Three electrons on a ring with a barrier

Three electrons (ħ = m = 1) move in the continuum on a ring of circumference 4, with −2 ≤ x ≤ 2, in the potential v(x) = 0.2χ[−0.5, 0.5], where χ is 1 on its interval and 0 elsewhere. They have the softened Coulomb repulsion w(r) = 1/√(r² + 0.0625) along the chord r = (4/π)|sin(πΔx/4)|. E is the lowest doublet without flux. What does a flux Φ of half a quantum do?

Bounds, including those on w and one-electron levels, are rounded outwards (lower ones down, upper ones up). Gaps come from the printed numbers.

The lowest one-electron levels are:
Φ | orbital | free wavenumber | energy to first order in v | certified at least
0 | 1 | 0 | 0 + 0.050 | 0.046
0 | 2, 3 | ±(1/2)π | 1.234 + 0.050 ± 0.032 | 1.251, 1.317
0 | 4, 5 | ±π | 4.935 + 0.050 ± 0 | 4.984, 4.985
½ | 1, 2 | ±(1/4)π | 0.308 + 0.050 ± 0.045 | 0.313, 0.400
½ | 3, 4 | ±(3/4)π | 2.776 + 0.050 ± 0.015 | 2.810, 2.842
Dropping w gives E ≥ 2 × 0.046 + 1.251 = 1.343, and w ≥ w(4/π) ≥ 0.770 for each of three pairs raises that to 3.653.

A preliminary trial state gives E ≤ 5.1. Bazley's inequality w ≥ P[P(w + c)⁻¹P]⁻¹P − c holds for any projection P and shift c > 0. If P keeps the orbital products with energy under the cutoff 5.1 + 3c, all others stay at or above 5.1, and a finite matrix gives the bound. Projected singly, the pairs in the orbitals (1,1,2), even or odd under exchange, would trade means for harmonic means:
pair | number | ⟨w⟩ | 1/⟨1/(w + 0.7)⟩ − 0.7
(1,1) even | 1 | 1.503 | 1.243
(1,2) odd | 1.5 | 1.501 − 0.551 ≈ 0.950 | 0.914
(1,2) even | 0.5 | 1.501 + 0.551 ≈ 2.052 | 1.732
First order is about 1.343 + 1.503 + 1.5 × 0.950 + 0.5 × 2.052 ≈ 5.297. The cutoff 7.2 keeps 18 doublets and gives 5.020. The best trial state's main configurations in the first eight orbitals have these uncertified weights.
orbitals | energy | in that matrix's lowest state | in the best trial state
(1,1,2) | 2 × 0.046 + 1.251 = 1.343 | 0.9607 | 0.9493
(2,3,3) | 1.251 + 2 × 1.317 = 3.885 | 0.0263 | 0.0321
(1,2,5) | 0.046 + 1.251 + 4.985 = 6.282 | 0.0058 | 0.0075
(1,3,4) | 0.046 + 1.317 + 4.984 = 6.347 | 0.0056 | 0.0072
(1,2,3) | 0.046 + 1.251 + 1.317 = 2.614 | 0.0015 | 0.0019
(2,4,4) | 1.251 + 2 × 4.984 = 11.219 | left out | 0.0006
(2,5,5) | 1.251 + 2 × 4.985 = 11.221 | left out | 0.0006
all others | – | 0.0001 | 0.0008

Rayleigh–Ritz gives upper bounds, and gaps are relative to w's effect, 3.75.
c | cutoff | states | lower | upper | gap | time
0.7 | 7.2 | 18 | 5.020 | 5.114 | 2.5% | 40 ms
3 | 14.1 | 56 | 5.069 | 5.099 | 0.80% | 40 ms
7 | 26.1 | 144 | 5.0868 | 5.0921 | 0.14% | 60 ms
15 | 50.1 | 346 | 5.0900 | 5.0911 | 0.029% | 0.12 s
30 | 95.1 | 930 | 5.090710 | 5.090795 | 0.0023% | 0.61 s
So 5.090710 ≤ E ≤ 5.090795. The trial state has ⟨Σw⟩ ≈ 3.57 and largest natural occupations 1.917, 0.992, 0.073, 0.009.

The same method encloses the other states.
state | bound without w | main orbitals and weight | lower | upper | minus E
lowest quartet at Φ = 0 | 2.614 | (1,2,3), over 99% | 5.710565 | 5.710600 | [0.619770, 0.619890]
lowest doublet at Φ = ½ | 1.026 | (1,1,2), 95% | 4.782278 | 4.782362 | [−0.308517, −0.308348]
lowest quartet at Φ = ½ | 3.523 | (1,2,3), over 99% | 6.618016 | 6.618051 | [1.527221, 1.527341]
The flux lowers the ground state by between 0.308348 and 0.308517. The ground state is a doublet at both fluxes.

Other repulsions give:
w | ground state at Φ = 0 | at Φ = ½ | shift
0.1/√(r² + 0.0625) | doublet [1.73733, 1.73735] | doublet [1.42162, 1.42164] | [−0.31573, −0.31569]
0.25/√(r² + 0.0625) | doublet [2.31837, 2.31843] | doublet [2.00442, 2.00448] | [−0.31401, −0.31389]
0.5/√(r² + 0.0625) | doublet [3.26566, 3.26578] | doublet [2.95411, 2.95423] | [−0.31167, −0.31143]
1.5/√(r² + 0.0625) | doublet [6.83856, 6.83902] | doublet [6.53168, 6.53214] | [−0.30734, −0.30642]